Bounds from concavity in the Hubbard model on a chain with triangles, four-rings and four sites per cell at n = 1

Spin-½ electrons move on an infinite one-dimensional lattice with sites A, B, C and D in each cell. Each cell's bonds, with the far end's cell offset in brackets, are of five types:
  α: A–B
  β: A–C, B–D
  γ: A–D, B–C
  δ: A–D(1), C–B(1)
  ζ: B–A(1)
Coordination numbers are 5 for A and B, and 3 for C and D.

  H = −Σ_bonds t T_ij + Σ_sites U d_i,

with T_ij = Σ_σ (c†_iσ c_jσ + h.c.), n_i = n_i↑ + n_i↓ and d_i = n_i↑ n_i↓. Here t = 1 and U = 8. There is n = 1 electron per site, and e is the ground-state energy per site. What do energy bounds at other values of U prove about w = ⟨∂H/∂U⟩ per site, in any ground state at U = 8?

Bounds on e and w are rounded outwards (lower ones down, upper ones up). Gaps come from the printed numbers.

Here w = 0.5⟨d_i on A and B⟩ + 0.5⟨d_i on C and D⟩, averaged over equivalent terms. The ground state at U = 8 is a trial state at any other U, so e(U) ≤ e(8) + (U − 8)w. A lower bound at a larger U therefore limits w from below, and one at a smaller U from above.

Lower bounds come from Anderson's argument. In a symmetry-averaged state equivalent terms have equal means, so one cell of H − μ Σ n_i has the same mean as any cluster operator h with the same total coefficient for each type of term. That mean is at least the lowest level of h over all particle numbers, or the sum of these if several clusters share h. The equivalent sites are A ~ B and C ~ D. The coefficients are optimized on the sites A0 B0 C0 B1 (I) and A0 B0 C0 A1 (II), and then on A0 B0 C0 D0 A1 B1 C1 D1, there with T_ij and S_i·S_j allowed on further pairs (S_i the spin at i), in 6 s a point. Sites are named by position, so B1 is site B of cell 1. Upper bounds are from matrix-product states of bond dimension up to 56. The gap between the two is given relative to the energy that the upper bound gains over uncorrelated sites, filled at random so as to minimize just the on-site terms. These have energy 0.

At U = 8, with sites numbered from 1 as listed, the coefficients on four sites, at μ = 4.12, round to
  h on I = −0.44 T_12 − 1.86 T_13 − 1.32 T_23 − 2 T_34 + 2.84 d_1 − 0.05 d_2 + 3.56 d_4 + 15.58 d_3 − 1.72 n_1 − 0.14 n_2 − 1.62 n_4 − 7.84 n_3.
  h on II = −0.56 T_12 − 0.14 T_13 − 0.68 T_23 − T_24 + 0.29 d_1 + 7.37 d_2 + 1.99 d_4 + 0.42 d_3 − 0.3 n_1 − 3.64 n_2 − 0.82 n_4 − 0.4 n_3.
With 0, 1, 2, … electrons the lowest levels are about 0.00, −9.08, −12.74, −14.026, −14.033, −14.023, −12.96, −9.63, −0.71 on I; 0.00, −4.15, −5.67, −6.14, −6.306, −6.299, −6.16, −4.48, −0.25 on II. The proved minima give e ≥ [−14.0333 − 6.3062 + 4.12 × 4]/4 ≥ −0.965. A separate certificate, not shown, has less rounded coefficients, and its own minima over all particle numbers give −0.963.

At U = 16, the coefficients on four sites, at μ = 8.2, round to
  h on I = −0.42 T_12 − 1.89 T_13 − 1.31 T_23 − 2 T_34 + 5.72 d_1 − 0.05 d_2 + 5.78 d_4 + 31.72 d_3 − 3.24 n_1 − 0.03 n_2 − 3 n_4 − 16.09 n_3.
  h on II = −0.58 T_12 − 0.11 T_13 − 0.69 T_23 − T_24 + 1.1 d_1 + 16.51 d_2 + 2.94 d_4 + 0.28 d_3 − 0.65 n_1 − 8.11 n_2 − 1.37 n_4 − 0.31 n_3.
The levels are about 0.00, −16.76, −21.12, −23.820, −23.817, −23.813, −21.57, −17.83, −1.55 on I; 0.00, −8.36, −10.06, −10.75, −11.026, −11.023, −10.55, −8.69, −0.05 on II. The proved minima give e ≥ [−23.8198 − 11.0261 + 8.2 × 4]/4 ≥ −0.512. A separate certificate with less rounded coefficients gives −0.511.

The table's other lower bounds, including all those on 8 sites, come from separate certificates that are not shown. Unless stated otherwise, what follows uses the better lower bound in each row.
U | lower bound, 4 sites | lower bound, 8 sites | upper bound | gap
0 | −2.254 | −1.726 | – | –
2 | −1.811 | −1.296 | – | –
4 | −1.457 | −0.976 | −0.795 | 23%
6 | −1.178 | −0.771 | – | –
8 | −0.963 | −0.633 | −0.467 | 36%
12 | −0.678 | −0.460 | – | –
16 | −0.511 | −0.358 | −0.252 | 42%
24 | −0.336 | −0.246 | – | –
32 | −0.250 | −0.187 | – | –

The chords from U = 8 are:
  to 0: w ≤ (−0.467 + 1.726)/8 ≤ 0.158
  to 2: w ≤ (−0.467 + 1.296)/6 ≤ 0.139
  to 4: w ≤ (−0.467 + 0.976)/4 ≤ 0.128
  to 6: w ≤ (−0.467 + 0.771)/2 ≤ 0.152
  to 12: w ≥ (−0.460 + 0.467)/4 ≥ 0.001
  to 16: w ≥ (−0.358 + 0.467)/8 ≥ 0.013
  to 24: w ≥ (−0.246 + 0.467)/16 ≥ 0.013
  to 32: w ≥ (−0.187 + 0.467)/24 ≥ 0.011
So 0.013 ≤ w ≤ 0.128, from U = 24 and 4. The trial state has 0.049 (uncertified). With four sites the range is 0.009 to 0.224. The short chord to 12 is not the best, and over so small a step the gap 0.166 amounts to 0.042 in w.

At U = 4 the best chords go to 12 and 0: w ≥ (−0.460 + 0.795)/8 ≥ 0.041 and w ≤ (−0.795 + 1.726)/4 ≤ 0.233, against 0.137 in the trial state.
At U = 16 the best chords go to 32 and 8: w ≥ (−0.187 + 0.252)/16 ≥ 0.004 and w ≤ (−0.252 + 0.633)/8 ≤ 0.048, against 0.015 in the trial state.
These two ranges overlap, so they do not prove that w changes at all. Concavity also fills in the table: e(10) is at least the average of −0.633 and −0.460, so at least −0.547, and at most −0.467 + 2 × (0.128) ≤ −0.211.